C–H stretches of N-fluoromethylamine with 2 quanta

In N-fluoromethylamine (SMILES CNF), take 3 C–H bonds that share their C atom, namely those of the CH₃ group, and no other motion. With Δrᵢ a bond's extension and Morse parameters a = (1.93, 1.92, 1.97) Å⁻¹, let xᵢ = aᵢΔrᵢ ∈ ℝ, pᵢ = −i∂/∂xᵢ and yᵢ = 1 − exp(−xᵢ). Masses, angles and B3LYP/def2-SVP force constants, rounded, give in cm⁻¹

H = 67.5p₁² + 66.8p₂² + 70.4p₃² − 3.24p₁p₂ − 3.47p₁p₃ − 3.51p₂p₃ + 36100(y₁² + y₂²) + 32900y₃² + 230y₁y₂ + 490y₁y₃ + 280y₂y₃.

With eigenvalues E₀ ≤ E₁ ≤ … counted by multiplicity, enclose the cluster E₄ to E₉, in which the bonds share 2 quanta. All claims are about this model, not about experiment.

Bounds, including derived ones and the highest Ritz value, are rounded outwards (lower ones down, upper ones up), and the fraction paid for each cross term is rounded up. Percentages come from the printed numbers.

Uncoupled, the Morse levels are 3122.019(v + ½) − 67.5(v + ½)² for bond 1, 3105.788(v + ½) − 66.8(v + ½)² for bond 2 and 3043.787(v + ½) − 70.4(v + ½)² for bond 3. In products of those states the cluster's diagonal energies are 10425.6 for |200⟩; 10545.9 for |110⟩; 10477.6 for |101⟩; 10396.9 for |020⟩; 10462.1 for |011⟩; 10251.8 for |002⟩. Moving one quantum gives elements such as ⟨200|H|110⟩ = −41.6, ⟨200|H|101⟩ = −35.5, ⟨110|H|101⟩ = −30.9, ⟨110|H|011⟩ = −26.0 and ⟨101|H|011⟩ = −30.5; for harmonic bonds 1 and 2 with a single quantum it would be −1.62·23.19 + 115/23.19 = −32.6, where 23.19 is the geometric mean of √(36100/67.5) and √(36100/66.8). The eigenvalues of this block are the usual local-mode estimate, and are not bounds.

To count levels, pay for each cross term out of its two squares (2|ab| ≤ a² + b²). That leaves (0.949, 0.949, 0.948) of the pᵢ² terms and (0.988, 0.991, 0.987) of the yᵢ² terms, so H is at least a sum of Morse oscillators with levels 3023.062(v + ½) − 64.0575(v + ½)² for bond 1, 3011.908(v + ½) − 63.3932(v + ½)² for bond 2 and 2944.266(v + ½) − 66.7392(v + ½)² for bond 3. It gives E₄ ≥ 9929.1, which is 303 too low. But it has just 10 states with at most 2 quanta, and the lowest of the others, |003⟩, proves E₁₀ ≥ 12472.9.

That is 1899 above the highest Ritz value in those 10 products, 10573.75, so Temple's inequality, with that Ritz vector's variance, gives E₉ ≥ 10567.99. For the other levels it would divide by spacings inside the cluster. Lehmann's method needs only the outer gap: if (H − λ)(H − 12472.9) is negative on a j-dimensional space, then E_(10−j) > λ. The table gives the distance between Lehmann's and Ritz's bounds before rounding, for three levels and for the widest in the cluster, which is also given relative to the cluster's spread of 340.

quanta in the basis | functions | E₀ | E₄ | E₉ | widest | widest/spread | time
≤ 2 | 10 | 0.070 | 7.5 | 5.7 | 9.0 | 2.6% | 50 ms
≤ 4 | 35 | 0.00061 | 1.1 | 0.70 | 1.2 | 0.35% | 70 ms
≤ 6 | 84 | 1.1×10⁻⁵ | 0.017 | 0.012 | 0.017 | 0.0050% | 100 ms
≤ 8 | 165 | 6.2×10⁻⁷ | 0.00058 | 0.00031 | 0.00058 | 0.00017% | 500 ms

The best enclosures are 4584.09837 ≤ E₀ ≤ 4584.09838 and the following. The last column is the Ritz state's weight on products with all quanta in one bond, uncertified.

level | enclosure | block's eigenvalue | which is | weight
E₄ | [10232.2815, 10232.2822] | 10235.11 | too high | 0.91
E₅ | [10355.7240, 10355.7245] | 10358.78 | too high | 0.72
E₆ | [10399.4861, 10399.4867] | 10402.18 | too high | 0.83
E₇ | [10472.6448, 10472.6454] | 10474.61 | too high | 0.31
E₈ | [10513.8396, 10513.8400] | 10515.55 | too high | 0.14
E₉ | [10571.8555, 10571.8559] | 10573.64 | too high | 0.09

The same calculation encloses the lower clusters. The lowest 3 levels of a cluster span [132.50, 132.51] with 1 quantum and [167.20, 167.21] with 2. So for these C–H bonds the span provably grows from 1 to 2 quanta.

Gaps and ratios use the printed bounds unless stated. Intermediate decimals and uncertified values are each rounded from full precision.